Effective mass along ∇x from the ground state's density, in a rectangular lattice with plane group pg

In the infinite continuum, H = −∇² + (∇²√ρ)/√ρ has ground state √ρ, where

ρ = 1 − 0.25 C₁ + 0.25 C₂ − 0.5 C₃
C₁ = sin x sin y
C₂ = sin x cos y
C₃ = sin 2x cos y

The coordinates are the phases of the reciprocal basis vectors, in which ∇² = ∂x² + 2∂y². For small k along ∇x the lowest band is φ|k|². Bound φ = m/m*, which is also a mean-field condensate's superfluid fraction at this density.

Bounds are rounded outwards (lower ones down, upper ones up). Percentages come from the printed numbers.

For periodic u, the state √ρ exp(iκ(x + u)) has energy κ²J, where J = ⟨ρ|∇(x + u)|²⟩ is a mean over the cell. The best u is exact to order κ², so φ = min J. Subdividing the cell proves 0.28 ≤ ρ ≤ 1.72, so φ ≥ 0.28. By Cauchy–Schwarz, any conserved current also gives a lower bound. A uniform one gives φ ≥ 1/⟨1/ρ⟩ ≥ 0.88, and straight streamlines (Leggett) the mean of each line's harmonic mean, φ ≥ 0.89. At fixed x, ρ averages to 1, so no u(x) improves on φ ≤ 1.

Any u has a residual r = ∇·ρ∇(x + u), and correcting it would lower J by exactly ⟨r (−∇·ρ∇)⁻¹ r⟩. Replacing ρ there by its extremes puts the minimum between J − R/0.28 and J − R/1.72, where R = ⟨r (−∇²)⁻¹ r⟩. These 14 waves are needed, with −∇²f = tf:

wave | t | mean square
f₁ = cos x cos y | 3 | 1/4
f₂ = cos x sin y | 3 | 1/4
f₃ = cos 2x cos y | 6 | 1/4
f₄ = sin x | 1 | 1/2
f₅ = sin 2x | 4 | 1/2
f₆ = sin 3x | 9 | 1/2
f₇ = sin x sin 2y | 9 | 1/4
f₈ = sin x cos 2y | 9 | 1/4
f₉ = sin 2x sin 2y | 12 | 1/4
f₁₀ = sin 2x cos 2y | 12 | 1/4
f₁₁ = sin 4x | 16 | 1/2
f₁₂ = sin 3x sin 2y | 17 | 1/4
f₁₃ = sin 3x cos 2y | 17 | 1/4
f₁₄ = sin 4x cos 2y | 24 | 1/4

∇x·∇C₁ = f₂, ∇x·∇C₂ = f₁ and ∇x·∇C₃ = 2 f₃. So u = 0 has r = 0.25 f₁ − 0.25 f₂ − f₃ and R = 0.25²×(1/4)/3 + 0.25²×(1/4)/3 + 1²×(1/4)/6 ≈ 0.052083, giving 0.813 ≤ φ ≤ 0.970, which gains nothing from below. Next vary u in f₁, f₂ and f₃.

−∇·(C₁∇f₁) = (3/2) f₉
−∇·(C₂∇f₁) = (1/2) f₅ + (3/2) f₁₀
−∇·(C₃∇f₁) = −(1/4) f₄ + (3/4) f₆ + (3/4) f₈ + (7/4) f₁₃
−∇·(C₁∇f₂) = (1/2) f₅ − (3/2) f₁₀
−∇·(C₂∇f₂) = (3/2) f₉
−∇·(C₃∇f₂) = (3/4) f₇ + (7/4) f₁₂
−∇·(C₁∇f₃) = −(3/2) f₇ + (5/2) f₁₂
−∇·(C₂∇f₃) = −(1/2) f₄ + (3/2) f₆ − (3/2) f₈ + (5/2) f₁₃
−∇·(C₃∇f₃) = 2 f₁₁ + 3 f₁₄

With coefficients c₁, c₂ and c₃, J = 1 − 0.125 c₁ + 0.125 c₂ + 0.5 c₃ + 0.75 c₁² + 0.75 c₂² + 1.5 c₃². Near its minimum, u = 0.08 f₁ − 0.08 f₂ − 0.17 f₃ has J ≈ 0.9480 and
r = 0.01 f₁ − 0.01 f₂ + 0.02 f₃ − 0.03125 f₄ − 0.02 f₅ + 0.09375 f₆ + 0.03375 f₇ − 0.03375 f₈ + 0.06 f₉ − 0.17 f₁₁ − 0.17625 f₁₂ + 0.17625 f₁₃ − 0.255 f₁₄.
Then R ≈ 0.00369 (its largest parts being 24% from f₁₁, 18% from f₁₄ and 13% from f₆), so 0.934 ≤ φ ≤ 0.946. The best u has the symmetry of ∇x·∇ρ, and all such waves up to a cutoff give:

symmetrized waves in u | J ≤ | φ ≥ | φ ≤ | width/(1 − φ) | time
8 with t ≤ 6 | 0.9474 | 0.9361 | 0.9456 | 17% | 5 ms
18 with t ≤ 17 | 0.9448 | 0.9412 | 0.9442 | 5.3% | 0.9 ms
42 with t ≤ 36 | 0.94369 | 0.94309 | 0.94359 | 0.88% | 5 ms
93 with t ≤ 82 | 0.943464 | 0.943447 | 0.943462 | 0.027% | 2 ms
205 with t ≤ 179 | 0.94345723 | 0.94345705 | 0.94345720 | 0.00027% | 3 ms

So 1.05993149 ≤ m*/m ≤ 1.05993167. Second order in ρ − 1 gives 1 − 0.052083, which is provably too high, by about 7.9% of 1 − φ. Along ∇y, φ lies in [0.9550, 0.9551], so that direction is lighter.

Changing the modulation gives:

ρ | second order | certified φ
1 − 0.125 C₁ + 0.125 C₂ − 0.25 C₃ | 0.9870 | [0.9867, 0.9868]
1 + 0.25 C₂ − 0.5 C₃ | 0.9531 | [0.9494, 0.9495]
1 − 0.25 C₁ − 0.5 C₃ | 0.9531 | [0.9508, 0.9509]
1 − 0.25 C₁ + 0.25 C₂ | 0.9896 | [0.9894, 0.9895]